3 fermions (2 up, 1 down) with linear attraction and Coulomb repulsion in 3D

In the 3D continuum (ħ = 1), 3 fermions (2 up, 1 down) have H = Σ pᵢ²/2 + Σ (2/rᵢⱼ + rᵢⱼ), with 3 pairs. Bound the lowest energy E at zero total momentum.

Final and intermediate bounds are rounded outwards (lower ones down, upper ones up), with their coefficients rounded in the safe direction. Gaps come from the printed numbers.

1. Hall and Post's identity. At zero total momentum Σ pᵢ² = Σ (pᵢ − pⱼ)²/3, so H is 2/3 of a sum over pairs of h = −∇² + 3/r + 3r/2. Total spin at least 1/2 makes at least 3·3·1/8 + 3/8 = 3/2 of the 3 pairs triplets on average, and those are odd in r. Odd levels lie higher, so that least number is the worst case.

2. A Coulomb envelope. Positive powers of r are convex in 1/r, so they lie above their tangents, and −∇² − g/r ≥ −g²/(2ℓ + 2)² at angular momentum ℓ.
Touching at r = 1.67, h ≥ −∇² + 5.01 − 1.18335/r ≥ 5.01 − 1.18335²/4 ≥ 4.6599 for even pairs.
Touching at r = 2.1, h ≥ −∇² + 6.3 − 3.615/r ≥ 6.3 − 3.615²/16 ≥ 5.4832 for odd pairs.
So E ≥ 4.6599 + 5.4832 ≥ 10.143.

3. Local energies. If φu > 0 and Q = r(h − ε)(φu)/φ ≥ 0, then h ≥ ε at that angular momentum, by Barta's inequality. The polynomial u is the series solution of Q = 0, cut off and rounded down.
Even pairs are lowest at ℓ = 0.
ε = 4.8, φ = exp(−r): Q = −ru″ − (2 − 2r)u′ + (5 − 5.8r + 1.5r²)u.
Then u = 1 + 2.5r gives Q ≥ 11.7r − 13r² + 3.75r³ ≥ 0, as 13² ≤ 4·11.7·3.75.
ε = 5.13, φ = exp(−1.8r): Q = −ru″ − (2 − 3.6r)u′ + (6.6 − 8.37r + 1.5r²)u.
Then u = 1 + 3.3r + 4.21r² + 2.66r³ gives Q ≥ 0.03r + 0.057r² + 15.99r³ − 15.95r⁴ + 3.99r⁵ ≥ 0, as 15.95² ≤ 4·15.99·3.99.
ε = 5.27, φ = exp(−2.6r): Q = −ru″ − (2 − 5.2r)u′ + (8.2 − 12.03r + 1.5r²)u.
Then u = 1 + 4.1r + 7.151r² + 7.098r³ + 4.452r⁴ + 1.814r⁵ + 0.4554r⁶ gives Q ≥ 0.004r + 0.0096r² + 0.01587r³ + 0.02556r⁴ + 0.00144r⁵ + 2.7983r⁶ − 2.7575r⁷ + 0.6831r⁸ ≥ 0, as 2.7575² ≤ 4·2.7983·0.6831.
Odd pairs are lowest at ℓ = 1.
ε = 5.6, φ = r·exp(−1.2r): Q = −ru″ − (4 − 2.4r)u′ + (7.8 − 7.04r + 1.5r²)u.
Then u = 1 + 1.95r gives Q ≥ 12.85r − 12.23r² + 2.925r³ ≥ 0, as 12.23² ≤ 4·12.85·2.925.
ε = 5.80, φ = r·exp(−2r): Q = −ru″ − (4 − 4r)u′ + (11 − 9.8r + 1.5r²)u.
Then u = 1 + 2.75r + 3.14r² + 1.90r³ gives Q ≥ 0.05r + 0.01r² + 17.05r³ − 13.91r⁴ + 2.85r⁵ ≥ 0, as 13.91² ≤ 4·17.05·2.85.
ε = 5.94, φ = r·exp(−2.7r): Q = −ru″ − (4 − 5.4r)u′ + (13.8 − 13.23r + 1.5r²)u.
Then u = 1 + 3.45r + 5.301r² + 4.792r³ + 2.814r⁴ + 1.104r⁵ + 0.2778r⁶ gives Q ≥ 0.0051r² + 0.01077r³ + 0.00894r⁴ + 0.00078r⁵ + 2.4494r⁶ − 2.0193r⁷ + 0.4167r⁸ ≥ 0, as 2.0193² ≤ 4·2.4494·0.4167.
The first polynomials give E ≥ 4.8 + 5.6 = 10.4, and the last E ≥ 5.27 + 5.94 = 11.21.

4. A trial state. Fill the unit oscillator's orbitals, labelled by Cartesian quanta: (0,0,0) (1,0,0) for spin up; (0,0,0) for spin down. The pair distribution follows from the form factors ⟨a|e^(ik·r)|b⟩, quoted without e^(−x/2), where x = k²/2. Each mode contributes the Laguerre polynomial Lₙ(y) on the diagonal, and the squared modulus (m!/n!)y^(n−m)[Lₘ^(n−m)(y)]² between m < n quanta, with y half the square of that component of k. The squared form factors between different orbitals average to x/3 for (0,0,0)(1,0,0).
Averaged over directions, the square of the diagonal form factors' sum is 9 − 2x + x²/5.
Exchange removes the sum of all squared moduli, 2 + x²/5 (spin up) and 1 (spin down).
Halving the rest, Σ⟨e^(ik·rᵢⱼ)⟩ = (3 − x)e^(−x). By Fourier transformation, xʲe^(−x) adds to ⟨rˢ⟩ the Gaussian's value times (−s/2)(1 − s/2)…(j − 1 − s/2).
In Σ⟨1/rᵢⱼ⟩ the powers of x count as 1, 1/2 times √(2/π), which gives (3 − 1/2)·√(2/π) ≤ 1.9948.
In Σ⟨rᵢⱼ⟩ the powers of x count as 1, −1/2 times 2√(2/π), which gives (3 + 1/2)·2√(2/π) ≤ 5.5852.
No particle can lose a quantum, so the centre of mass is in its ground state, and the relative motion has the oscillator energy 1 + 3 = 4, half of it kinetic.

5. The upper bound. Stretching that state by t gives ⟨H⟩ ≤ 2/t² + 3.9896/t + 5.5852t. At t = 1.16, E ≤ 11.405.

Result: 11.21 ≤ E ≤ 11.405. Relative to the trial state's kinetic energy, 2/1.16² ≈ 1.49, the gaps are 84.7% (Coulomb envelope), 67.4% (first polynomial) and 13.1% (last polynomial). The pair's numerical solution, which guided each ε, would give 11.305 (uncertified).

Second case. 3 fermions (2 up, 1 down) have H = Σ pᵢ²/2 + Σ (4/rᵢⱼ + rᵢⱼ), with 3 pairs.

1. Hall and Post's identity. At zero total momentum Σ pᵢ² = Σ (pᵢ − pⱼ)²/3, so H is 2/3 of a sum over pairs of h = −∇² + 6/r + 3r/2. Total spin at least 1/2 makes at least 3·3·1/8 + 3/8 = 3/2 of the 3 pairs triplets on average, and those are odd in r.

2. A Coulomb envelope.
Touching at r = 2.15, h ≥ −∇² + 6.45 − 0.93375/r ≥ 6.45 − 0.93375²/4 ≥ 6.23202 for even pairs.
Touching at r = 2.48, h ≥ −∇² + 7.44 − 3.2256/r ≥ 7.44 − 3.2256²/16 ≥ 6.78971 for odd pairs.
So E ≥ 6.23202 + 6.78971 ≥ 13.0217.

3. Local energies.
Even pairs are lowest at ℓ = 0.
ε = 6.2, φ = exp(−r): Q = −ru″ − (2 − 2r)u′ + (8 − 7.2r + 1.5r²)u.
Then u = 1 + 4r gives Q ≥ 32.8r − 27.3r² + 6r³ ≥ 0, as 27.3² ≤ 4·32.8·6.
ε = 6.5, φ = exp(−1.1r): Q = −ru″ − (2 − 2.2r)u′ + (8.2 − 7.71r + 1.5r²)u.
Then u = 1 + 4.1r + 5.8r² gives Q ≥ 0.13r + 42.9r² − 38.6r³ + 8.7r⁴ ≥ 0, as 38.6² ≤ 4·42.9·8.7.
ε = 6.68, φ = exp(−1.8r): Q = −ru″ − (2 − 3.6r)u′ + (9.6 − 9.92r + 1.5r²)u.
Then u = 1 + 4.8r + 8.9r² + 8.6r³ + 4.7r⁴ gives Q ≥ 0.04r + 0.204r² + 0.352r³ + 40.8r⁴ − 33.8r⁵ + 7.05r⁶ ≥ 0, as 33.8² ≤ 4·40.8·7.05.
Odd pairs are lowest at ℓ = 1.
ε = 6.9, φ = r·exp(−1.1r): Q = −ru″ − (4 − 2.2r)u′ + (10.4 − 8.11r + 1.5r²)u.
Then u = 1 + 2.6r gives Q ≥ 24.65r − 19.59r² + 3.9r³ ≥ 0, as 19.59² ≤ 4·24.65·3.9.
ε = 7.03, φ = r·exp(−1.8r): Q = −ru″ − (4 − 3.6r)u′ + (13.2 − 10.27r + 1.5r²)u.
Then u = 1 + 3.3r + 4.5r² + 3.3r³ gives Q ≥ 0.17r + 0.009r² + 37.9r³ − 27.2r⁴ + 4.95r⁵ ≥ 0, as 27.2² ≤ 4·37.9·4.95.
ε = 7.15, φ = r·exp(−2r): Q = −ru″ − (4 − 4r)u′ + (14 − 11.15r + 1.5r²)u.
Then u = 1 + 3.5r + 5.185r² + 4.252r³ + 2.071r⁴ gives Q ≥ 0.009r² + 0.00125r³ + 22.497r⁴ − 16.714r⁵ + 3.1065r⁶ ≥ 0, as 16.714² ≤ 4·22.497·3.1065.
The first polynomials give E ≥ 6.2 + 6.9 = 13.1, and the last E ≥ 6.68 + 7.15 = 13.83.

4. A trial state. As in the last case.

5. The upper bound. Stretching that state by t gives ⟨H⟩ ≤ 2/t² + 7.9792/t + 5.5852t. At t = 1.39, E ≤ 14.5391.

Result: 13.83 ≤ E ≤ 14.5391. Relative to the trial state's kinetic energy, 2/1.39² ≈ 1.04, the gaps are 146% (Coulomb envelope), 138% (first polynomial) and 68.2% (last polynomial). The pair's numerical solution would give 14.1920 (uncertified).